Exact dimer ground states of a spin-(½, ½, 1, 1) chain with two dimers per cell

Each cell n ∈ ℤ has spins aₙ, bₙ, cₙ and dₙ of lengths ½, ½, 1 and 1 (ħ = 1), in that order. With Tₙ = aₙ + bₙ and Uₙ = cₙ + dₙ,

H = D + λV, D = Σₙ [0.5 Tₙ² + 0.5 Uₙ²], V = Σₙ [bₙ·Tₙ₊₁ − cₙ·Tₙ₊₁ + 2 aₙ·Uₙ + aₙ₊₁·Uₙ].

Singlets on these dimers have energy 0. Bracket the range −λ₋ ≤ λ ≤ λ₊ in which no state is lower.

Bounds are rounded outwards (lower ones down, upper ones up), but values after ≈ are rounded to the nearest. Percentages come from the printed bounds.

If C is a spin, or a sum of spins, outside a dimer of total spin T, and has length at most ℓ, then −r T²/2 ≤ C·T ≤ ℓ T²/2, with r = 1 for ℓ = ½ and ℓ + 1 otherwise, the triplet being the worst case. H ≥ 0 as long as each dimer's term in D pays for its terms in λV.

For λ > 0, the terms of V, grouped by dimer, obey bₙ₋₁·Tₙ − cₙ₋₁·Tₙ ≥ −(1 + 1) Tₙ²/2 and (aₙ + aₙ₊₁)·Uₙ + aₙ·Uₙ ≥ −(2 + 1) Uₙ²/2, so λ₊ ≥ 1/3. H is also the sum of the translates of

0.5 T₂² + 0.14 U₁² + 0.36 U₂² + λ[b₁·T₂ − c₁·T₂ + 2 a₂·U₂ + a₂·U₁],

which on b₁…d₂ first turns negative at |λ| = 0.4641 for total spin ½, 0.5087 for 3/2, 0.5937 for 5/2 and 0.7431 for 7/2 (and no sooner for any other), so λ₊ ≥ 0.464.

Any state with ⟨λV⟩ < 0 wins once |λ| > ⟨D⟩/|⟨V⟩|. Trial states that gained little or nothing are left out. As a product state that repeats every two cells, couple c₁ + a₂ (spin 3/2) with d₁ to total spin ½, pointing down, so that ⟨c₁·d₁⟩ = −5/3, ⟨d₁·a₂⟩ = −5/6, ⟨cᶻ₁⟩ = −5/9, ⟨aᶻ₂⟩ = −5/18 and ⟨dᶻ₁⟩ = 1/3; likewise c₂ + a₃ with d₂, pointing up; point b₁ up and b₂ down. Per cell this has ⟨D⟩ = 11/9 and ⟨V⟩ = −263/162, so λ₊ ≤ 198/263 ≈ 0.7529. The best state of a finite run, with singlets elsewhere, gives λ₊ ≤ 0.6353 on a₁…b₂ (total spin 1), 0.6100 on c₁…b₃ (1) and 0.5778 on a₁…b₃ (0). Matrix-product states of bond dimension χ give λ₊ ≤ 1.2054/2.1395 ≤ 0.5635 (χ = 8), 1.0670/1.9246 ≤ 0.5545 (χ = 16) and 1.0879/1.9742 ≤ 0.5511 (χ = 32). The shares printed above for b₁…d₂ are rounded, so its optimized bound below is higher. Sharing each term among its copies in a cluster, equally or optimally, gives these lower bounds on λ₊:

best cluster tried of each length | equal shares | optimized | short of 0.5511 by | time
a₁…b₂ | 0.449 | 0.453 | 18% | 0.04 s
b₁…d₂ | 0.395 | 0.465 | 16% | 0.04 s
c₁…b₃ | 0.361 | 0.483 | 12% | 0.1 s
b₁…b₃ | 0.334 | 0.506 | 8.2% | 0.6 s
a₁…b₃ | 0.452 | 0.518 | 6.0% | 4 s

So 0.518 ≤ λ₊ ≤ 0.5511. The lower bound comes from the row a₁…b₃, and the upper from the state with χ = 32, by separate certificates that are not printed.

For λ < 0, the terms of −V, grouped by dimer, obey cₙ₋₁·Tₙ − bₙ₋₁·Tₙ ≥ −(2 + 1/2) Tₙ²/2 and −(aₙ + aₙ₊₁)·Uₙ − aₙ·Uₙ ≥ −(1 + 1/2) Uₙ²/2, so λ₋ ≥ 2/5. H is also the sum of the translates of

(1/12) T₁² + (5/12) T₂² + 0.5 U₁² + λ[b₁·T₂ − c₁·T₂ + 2 a₁·U₁ + a₂·U₁],

which on a₁…b₂ first turns negative at |λ| = 1.0326 for total spin 0, 0.6474 for 1, 0.6374 for 2 and 0.9201 for 3 (and no sooner for any other), so λ₋ ≥ 0.637.

As a product state that repeats every cell, couple d₁ + b₂ (spin 3/2) with c₁ to total spin ½, pointing up, so that ⟨c₁·d₁⟩ = −5/3, ⟨c₁·b₂⟩ = −5/6, ⟨dᶻ₁⟩ = 5/9, ⟨bᶻ₂⟩ = 5/18 and ⟨cᶻ₁⟩ = −1/3; point a₁ up. Per cell this has ⟨D⟩ = 11/9 and ⟨V⟩ = 251/162, so λ₋ ≤ 198/251 ≈ 0.7888. Finite runs give λ₋ ≤ 0.7602 on a₁…b₂ (total spin 1), 0.7472 on c₁…b₃ (1) and 0.7087 on a₁…b₃ (2). Matrix-product states give λ₋ ≤ 1.4122/2.0270 ≤ 0.6967 (χ = 4), 1.3725/2.0101 ≤ 0.6829 (χ = 8) and 1.3713/2.0135 ≤ 0.6811 (χ = 16). The shares printed above for a₁…b₂ are rounded, so its optimized bound below is higher. Clusters give these lower bounds on λ₋:

best cluster tried of each length | equal shares | optimized | short of 0.6811 by | time
a₁…b₂ | 0.518 | 0.639 | 6.2% | 0.03 s
a₁…c₂ | 0.518 | 0.639 | 6.2% | 0.05 s
c₁…b₃ | 0.517 | 0.643 | 5.6% | 0.2 s
b₁…b₃ | 0.519 | 0.643 | 5.6% | 0.9 s
a₁…b₃ | 0.568 | 0.660 | 3.1% | 2 s

So 0.66 ≤ λ₋ ≤ 0.6811. The lower bound comes from the row a₁…b₃, and the upper from the state with χ = 16, by separate certificates that are not printed.